Sturmian bounds for Li₃HeH₂¹²⁺ as a piece of the diamond lattice

Nuclei 1–6, of charges 2, 3, 1, 3, 3, 1, are fixed at (0,2,1), (1,1,0), (1,3,2), (2,0,1), (3,1,2) and (4,2,1), in units of 0.6/√3. An electron in ℝ³, at distances r₁, …, r₆ from them, has H = −½Δ − 2/r₁ − 3/r₂ − 1/r₃ − 3/r₄ − 3/r₅ − 1/r₆ in atomic units. We enclose its ground energy E.

Bounds are rounded outwards (lower ones down, upper ones up), and the ratios Mv/v up for E's lower bound and down for its upper one. Gaps and percentages of −E come from the printed bounds.

The point group is C₁, and no two sites are equivalent. The table gives the distances Rᵢⱼ, the potential of the other charges Zⱼ, and ⟨H⟩ (rounded up) in each nucleus's own 1s orbital. Distances, overlaps and matrices are shown rounded, but used unrounded.
site | to 1 | to 2 | to 3 | to 4 | to 5 | to 6 | Σ Zⱼ/Rᵢⱼ | 1s energy
1 | 0 | 0.6 | 0.6 | 0.980 | 1.15 | 1.39 | 13.1 | −13.4
2 | 0.6 | 0 | 0.980 | 0.6 | 0.980 | 1.15 | 13.3 | −17.0
3 | 0.6 | 0.980 | 0 | 1.15 | 0.980 | 1.15 | 12.9 | −9.37
4 | 0.980 | 0.6 | 1.15 | 0 | 0.6 | 0.980 | 13.9 | −17.6
5 | 1.15 | 0.980 | 0.980 | 0.6 | 0 | 0.6 | 12.5 | −16.4
6 | 1.39 | 1.15 | 1.15 | 0.980 | 0.6 | 0 | 13.0 | −9.25
Site 4 gives E ≤ −17.6, and merging all 13 units of charge gives E ≥ −84.5.

In the inner product of −½Δ + k²/2, k/rᵢ = Σₙ Pᵢₙ/n, where Pᵢₙ projects on the n² Sturmians of shell n about site i (hydrogen orbitals, all with exponent k). So H ≥ −k²/2 exactly when K = Σ ZᵢPᵢₙ/n is at most k (Birman–Schwinger). Past shell N, replacing 1/n by 1/(N+1) raises K and gives a lower bound on E, while replacing it by 0 gives an upper bound. As Σₙ Pᵢₙ = 1, either leaves a finite matrix.

For N = 1, K ≤ 6.5 + ½Σ ZᵢPᵢ₁, and that sum's nonzero eigenvalues are those of Mᵢⱼ = S(Rᵢⱼ)Zⱼ, with the overlap S(R) = (1+kR)e^(−kR). For a positive v, the top one lies between the least and greatest (Mv)ᵢ/vᵢ (Collatz–Wielandt). At k = 8.2, S(0.6) = 0.043, S(0.980) = 0.0029, S(1.15) = 0.00084 and the rest are under 0.0005. Here are M and a v:
M | 1 | 2 | 3 | 4 | 5 | 6 | v | Mv/v
1 | 2 | 0.130 | 0.043 | 0.009 | 0.003 | <0.001 | 1 | 2.185
2 | 0.086 | 3 | 0.003 | 0.130 | 0.009 | 0.001 | 1 | 3.229
3 | 0.086 | 0.009 | 1 | 0.003 | 0.009 | 0.001 | 1 | 1.108
4 | 0.006 | 0.130 | 0.001 | 3 | 0.130 | 0.003 | 1 | 3.269
5 | 0.002 | 0.009 | 0.003 | 0.130 | 3 | 0.043 | 1 | 3.187
6 | <0.001 | 0.003 | 0.001 | 0.009 | 0.130 | 1 | 1 | 1.143
So K ≤ 6.5 + 3.269/2 ≤ 8.2, and E ≥ −33.62.
For the upper bound, K ≥ Σ ZᵢPᵢ₁. At k = 4.3, S(0.6) = 0.271, S(0.980) = 0.077, S(1.15) = 0.042 and S(1.39) = 0.018. Here are M and a v:
M | 1 | 2 | 3 | 4 | 5 | 6 | v | Mv/v
1 | 2 | 0.814 | 0.271 | 0.231 | 0.127 | 0.018 | 2 | 4.605
2 | 0.543 | 3 | 0.077 | 0.814 | 0.231 | 0.042 | 4 | 4.549
3 | 0.543 | 0.231 | 1 | 0.127 | 0.231 | 0.042 | 1 | 4.616
4 | 0.154 | 0.814 | 0.042 | 3 | 0.814 | 0.077 | 5 | 4.387
5 | 0.085 | 0.231 | 0.077 | 0.814 | 3 | 0.271 | 4 | 4.378
6 | 0.036 | 0.127 | 0.042 | 0.231 | 0.814 | 1 | 1 | 6.036
So K reaches 4.378 ≥ 4.3, and E ≤ −9.245.

More shells, with k tuned, give these bounds in interval arithmetic.
N | functions | tail 13/(N+1) | lower | upper | gap/(−E) | time
1 | 6 | 13/2 | −32.9 | −9.6 | 119% | 20 ms
2 | 30 | 13/3 | −22.8 | −13.9 | 45% | 20 ms
3 | 84 | 13/4 | −20.6 | −17.2 | 17% | 30 ms
4 | 180 | 13/5 | −20.0 | −18.8 | 6.1% | 50 ms
6 | 546 | 13/7 | −19.78 | −19.50 | 1.4% | 0.2 s
8 | 1224 | 13/9 | −19.73 | −19.60 | 0.66% | 1.3 s
9 | 1710 | 13/10 | −19.709 | −19.623 | 0.44% | 2.7 s
From N = 6 to 9 the gap falls like N^−2.9. The upper bound passes site 4's −17.6 by N = 4. An uncertified Ritz calculation in 330 Gaussians gives −19.677.

A cut only misprices the weight beyond it. Here, uncertified, are the N = 9 trial state's weights ⟨Pᵢₙ⟩ in percent, the Gaussians' ⟨1/rᵢ⟩ = −∂E/∂Zᵢ, and the same derivative of the N = 2 lower bound.
site | n=1 | 2 | 3 | 4 | 5 | 6 | n>6 | ⟨1/rᵢ⟩ | at N=2
1 | 4.2 | 15.8 | 31.0 | 28.1 | 12.0 | 3.5 | 5.4 | 1.33 | 1.96
2 | 27.8 | 31.3 | 24.9 | 10.4 | 2.6 | 1.0 | 2.0 | 2.25 | 3.10
3 | 0.8 | 6.4 | 22.6 | 35.2 | 21.6 | 5.3 | 8.1 | 1.07 | 1.84
4 | 42.5 | 35.4 | 15.8 | 3.8 | 1.1 | 0.4 | 1.0 | 2.73 | 3.81
5 | 17.9 | 26.8 | 29.9 | 16.4 | 4.5 | 1.6 | 2.9 | 1.90 | 2.83
6 | 1.3 | 9.2 | 26.7 | 33.0 | 18.0 | 5.1 | 6.7 | 1.14 | 1.89
So ⟨−½Δ⟩ ≈ −19.68 + 2×1.33 + 3×2.25 + 1.07 + 3×2.73 + 3×1.90 + 1.14 ≈ 5.8. Cutting only some sites from 6 shells to 2 drops the lower bound from −19.78 to −20.34 for {1} (2.9% of −E), −20.27 for {5} (2.5%), −20.15 for {3} (1.9%), −20.11 for {2} (1.7%), −20.11 for {6} (1.7%) and −19.92 for {4} (0.71%).

Multiplying every length by t, at N = 6, with the nuclear repulsion U ≥ 85.58/t:
t | E | gap/(−E) | E + U at least
0.25 | [−46.416, −46.336] | 0.17% | 295
0.5 | [−31.38, −31.24] | 0.45% | 139
0.75 | [−24.09, −23.89] | 0.84% | 90.0
1 | [−19.78, −19.50] | 1.4% | 65.8
1.25 | [−16.94, −16.56] | 2.3% | 51.5
1.5 | [−14.95, −14.42] | 3.7% | 42.1
2 | [−12.5, −11.4] | 9.6% | 30.2
E rises with t (Lieb–Simon), so each row's lower bound holds out to the next, starting from −84.5 at t = 0. That keeps E + U above Li²⁺'s −4.5 for all t ≤ 2.